Anticommutation bounds for the Kitaev–Ising model on a pair of 7-rings joined through a linking site

With Pauli matrices X, Y, Z on 15 sites, H is the sum of
−ZᵢZⱼ + 3XᵢXⱼ on i–j = 1–7, 3–4, 5–6, 8–15, 9–10, 13–14
−ZᵢZⱼ + 3YᵢYⱼ on i–j = 1–2, 4–5, 8–14, 11–12
2ZᵢZⱼ on i–j = 1–15, 2–3, 6–7, 8–9, 10–11, 12–13
Bound its lowest eigenvalue E₀.

Bounds, including those on the stars' eigenvalues, are rounded outwards (lower ones down, upper ones up). Percentages come from the printed bounds.

The 26 terms alone give E₀ ≥ −10×1 − 10×3 − 6×2 = −52. If strings P anticommute in pairs, (Σ cP)² = Σ c². Split H into such groups, and add up their minima:
  3X₁X₇ + 3Y₁Y₂ + 2Z₁Z₁₅ ≥ −√22
  −Z₃Z₄ + 3Y₄Y₅ ≥ −√10
  3X₃X₄ + 2Z₂Z₃ ≥ −√13
  3X₅X₆ + 2Z₆Z₇ ≥ −√13
  3X₈X₁₅ + 3Y₈Y₁₄ + 2Z₈Z₉ ≥ −√22
  3X₉X₁₀ + 2Z₁₀Z₁₁ ≥ −√13
  3X₁₃X₁₄ − Z₈Z₁₄ ≥ −√10
  3Y₁₁Y₁₂ + 2Z₁₂Z₁₃ ≥ −√13
  the 8 terms left, one by one, ≥ −8
So E₀ ≥ −8×1 − 2×√22 − 2×√10 − 4×√13 ≥ −38.128.

Halving some terms between two groups does better:
  −Z₁Z₇ + 1.5Y₁Y₂ ≥ −√3.25
  1.5X₁X₇ − Z₁Z₂ ≥ −√3.25
  1.5X₁X₇ + 1.5Y₁Y₂ + 2Z₁Z₁₅ ≥ −√8.5
  −Z₃Z₄ + 1.5Y₄Y₅ ≥ −√3.25
  3X₃X₄ + 2Z₂Z₃ ≥ −√13
  −Z₅Z₆ + 1.5Y₄Y₅ ≥ −√3.25
  1.5X₅X₆ − Z₄Z₅ ≥ −√3.25
  1.5X₅X₆ + 2Z₆Z₇ ≥ −2.5
  3X₈X₁₅ + 1.5Y₈Y₁₄ + 2Z₈Z₉ ≥ −√15.25
  3X₉X₁₀ + 2Z₁₀Z₁₁ ≥ −√13
  1.5X₁₃X₁₄ − Z₈Z₁₄ ≥ −√3.25
  1.5X₁₃X₁₄ + 1.5Y₈Y₁₄ ≥ −√4.5
  3Y₁₁Y₁₂ + 2Z₁₂Z₁₃ ≥ −√13
  the 4 terms left, one by one, ≥ −4
So E₀ ≥ −6×√3.25 − √8.5 − 3×√13 − 2.5 − 4×1 − √15.25 − √4.5 ≥ −37.076.

Or split H into stars, each with half of each of one site's bonds. Their lowest eigenvalues are at least −3.099 for {1,8}, −2.303 for {2,3,6,7,9…13,15} and −2.68 for {4,5,14}, so E₀ ≥ −37.268.

From above, take a stabilizer state with Z₃Z₄ = Z₅Z₆ = Z₈Z₁₅ = Z₉Z₁₀ = Z₁₃Z₁₄ = Z₁Z₂ = Z₁₁Z₁₂ = +1 and X₃X₄ = X₅X₆ = X₈X₁₅ = X₉X₁₀ = X₁₃X₁₄ = Y₁Y₂ = Y₁₁Y₁₂ = −1. The other 12 terms average 0, as each anticommutes with one of these (Z₁Z₇ with Y₁Y₂, X₁X₇ with Z₁Z₂, Z₄Z₅ with X₃X₄, Y₄Y₅ with Z₃Z₄, Z₈Z₁₄ with X₈X₁₅, Y₈Y₁₄ with Z₈Z₁₅, Z₁Z₁₅ with X₈X₁₅, Z₂Z₃ with X₃X₄, …). So E₀ ≤ −7×3 − 7×1 = −28.

A Lanczos vector on 32,768 states certifies E₀ ≤ −33.14249. Relative to that upper bound, the groups are 12% off, the stars 12% and the stabilizer state 16%. A moment bound minimizes ⟨H⟩ requiring only ⟨O†O⟩ ≥ 0, for O in the span of 1 and:
  the 45 single Paulis (139 moments after symmetry): E₀ ≥ −51.123, 54% off
  the 26 terms, knowing only which anticommute (Lovász): E₀ ≥ −36.164, 9.1% off
  the terms, with their true products (322 moments): E₀ ≥ −36.164, 9.1% off
  + all strings on a site or bond (898 moments, 0.4 s): E₀ ≥ −33.763, 1.9% off
  + products of touching terms (1823 moments, 2 s): E₀ ≥ −33.326, 0.55% off

Uncertified means of each type of term:
term | Lovász | last relaxation | a ground state
ZZ on 1–7, 3–4, 5–6, … | 0.841 | 0.841 | 0.865
XX | −0.752 | −0.758 | −0.766
ZZ on 1–2, 4–5, 8–14, … | 0.758 | 0.599 | 0.592
YY | −0.643 | −0.598 | −0.587
ZZ on 1–15, 2–3, 6–7, … | −0.569 | −0.422 | −0.396